A particle in a floor plan of twelve rectangles

· · · A B C ·
· · · D E F G
H I J K L · ·

The columns are 1, 1, 3, 2, 2, 4 and 3 wide, and the rows, from the top, 1, 1 and 1 high. Bound the lowest eigenvalue λ of the continuum −∇² in the lettered region, with ψ = 0 on its walls. Is the five-point finite-difference eigenvalue a bound here?

Bounds are rounded outwards (lower ones down, upper ones up). Gaps and percentages come from the printed bounds.

Enlarging the region lowers λ, so the enclosing 16×3 box gives λ ≥ π²(1/256 + 1/9) ≥ 1.135. Rounding it into a disc of the same area 28 also lowers it (Faber–Krahn), so λ ≥ 2.4048²π/28 ≥ 0.6488. Along a wall-to-wall chord of length ℓ, the kinetic energy is at least π²/ℓ² per unit probability. Summed over the axis-parallel chords through a point, 1/ℓ² is 1/121 + 1/9 = 130/1089 in D and E; 1/81 + 1/9 = 10/81 in K and L; 1/64 + 1/9 = 73/576 in A and B; 1/121 + 1/4 = 125/484 in F; 1/64 + 1/4 = 17/64 in C; 1/121 + 1 = 122/121 in G; and no less in H, I and J. So λ ≥ 130π²/1089 ≥ 1.178.

The inscribed 4×3 rectangle ABDEKL gives λ ≤ 25π²/144 ≤ 1.714. A better trial state mixes the normalized ground states of two rectangles, each extended by zero: u₁ on ABDEKL (4×3, level 1.714) and u₂ on ABCDEF (8×2, level 2.622). Where they overlap, (∫uᵢuⱼ, ∫∇uᵢ·∇uⱼ) is (0.486, 0.609) for u₁u₂. These are rounded to the safe side, and ψ = 5u₁ + u₂ has ∫ψ² ≥ 30.86 and ∫|∇ψ|² ≤ 51.562, so λ ≤ 1.671.

Hersch's method gives each shared edge its own number p, and adds p∫ψ² over that edge to the energy on one side and −p∫ψ² on the other, which changes nothing in total. Each rectangle then separates into intervals with these Robin coefficients at their ends (∞ at walls), and λ is at least the lowest rectangle's level. The table gives each interval's two coefficients and its ground state, with rounded constants and coordinates measured within the rectangle, and adds up the exact levels, each rounded down.

rectangle | x ends: ground state | y ends: ground state | level ≥
A | (∞, −0.12): sin(0.701x) | (−0.62, ∞): sin(1.03(1−y)) | 0.490 + 1.057 = 1.547
B | (0.12, 0.71): cos(0.558x − 0.21) | (−0.55, ∞): sin(1.11(1−y)) | 0.311 + 1.234 = 1.545
C | (−0.71, ∞): sinh(0.705(4−x)) | (−0.2, ∞): sin(1.43(1−y)) | −0.497 + 2.050 = 1.553
D | (∞, −0.1): sin(0.716x) | (0.51, 0.62): cos(1.01y − 0.47) | 0.512 + 1.029 = 1.541
E | (0.1, 1.14): sin(0.617(2−x) + 0.50) | (0.75, 0.55): cos(1.08y − 0.61) | 0.381 + 1.164 = 1.545
F | (−1.14, 2.88): sinh(1.14(4−x) + 0.42) | (∞, 0.2): sin(1.69y) | −1.300 + 2.851 = 1.551
G | (−2.88, ∞): sinh(2.88(3−x)) | (∞, ∞): sin(πy) | −8.295 + 9.869 = 1.574
H | (∞, −2.9): sinh(2.88x) | (∞, ∞): sin(πy) | −8.306 + 9.869 = 1.563
I | (2.9, −2.88): sinh(2.88x + 2.8) | (∞, ∞): sin(πy) | −8.295 + 9.869 = 1.574
J | (2.88, −2.88): exp(2.88x) | (∞, ∞): sin(πy) | −8.295 + 9.869 = 1.574
K | (2.88, −0.24): sin(0.468x + 0.16) | (∞, −0.51): sin(1.15y) | 0.218 + 1.333 = 1.551
L | (0.24, ∞): sin(0.914(2−x)) | (∞, −0.75): sin(0.845y) | 0.835 + 0.713 = 1.548

Hence λ ≥ 1.541, set by D. Subdividing tightens this. Each row below uses the optimal p on its grid for the lower bound, and Rayleigh–Ritz with piecewise biquadratic functions for the upper one. Graded parts grow as 1:3:5:… from both ends.

parts per side | numbers p | functions | lower | upper | gap/upper | time
1 | 14 | 29 | 1.546 | 1.605 | 3.7% | 9 ms
2 equal | 76 | 153 | 1.562 | 1.593 | 1.9% | 30 ms
4 equal | 344 | 689 | 1.573 | 1.589 | 1.0% | 50 ms
8 equal | 1456 | 2913 | 1.5803 | 1.5872 | 0.43% | 0.2 s
8 graded | 1456 | 2913 | 1.5833 | 1.5865 | 0.20% | 0.2 s
16 graded | 5984 | 11969 | 1.58541 | 1.58629 | 0.055% | 0.8 s

The certificate's 1.541 closes 89% of the gap between the chords' 1.178 and the upper bound 1.58629.

On a box, the five-point Laplacian always underestimates λ. On this region it gives, in floating point:

spacing | inner points | eigenvalue | verdict
1/2 | 75 | 1.57633 | too low
1/3 | 196 | 1.58541 | inside the enclosure
1/4 | 373 | 1.58755 | too high
1/6 | 895 | 1.58823 | too high
1/8 | 1641 | 1.58806 | too high
1/12 | 3805 | 1.58761 | too high
1/16 | 6865 | 1.58729 | too high

It errs on both sides, so it is no bound of either kind.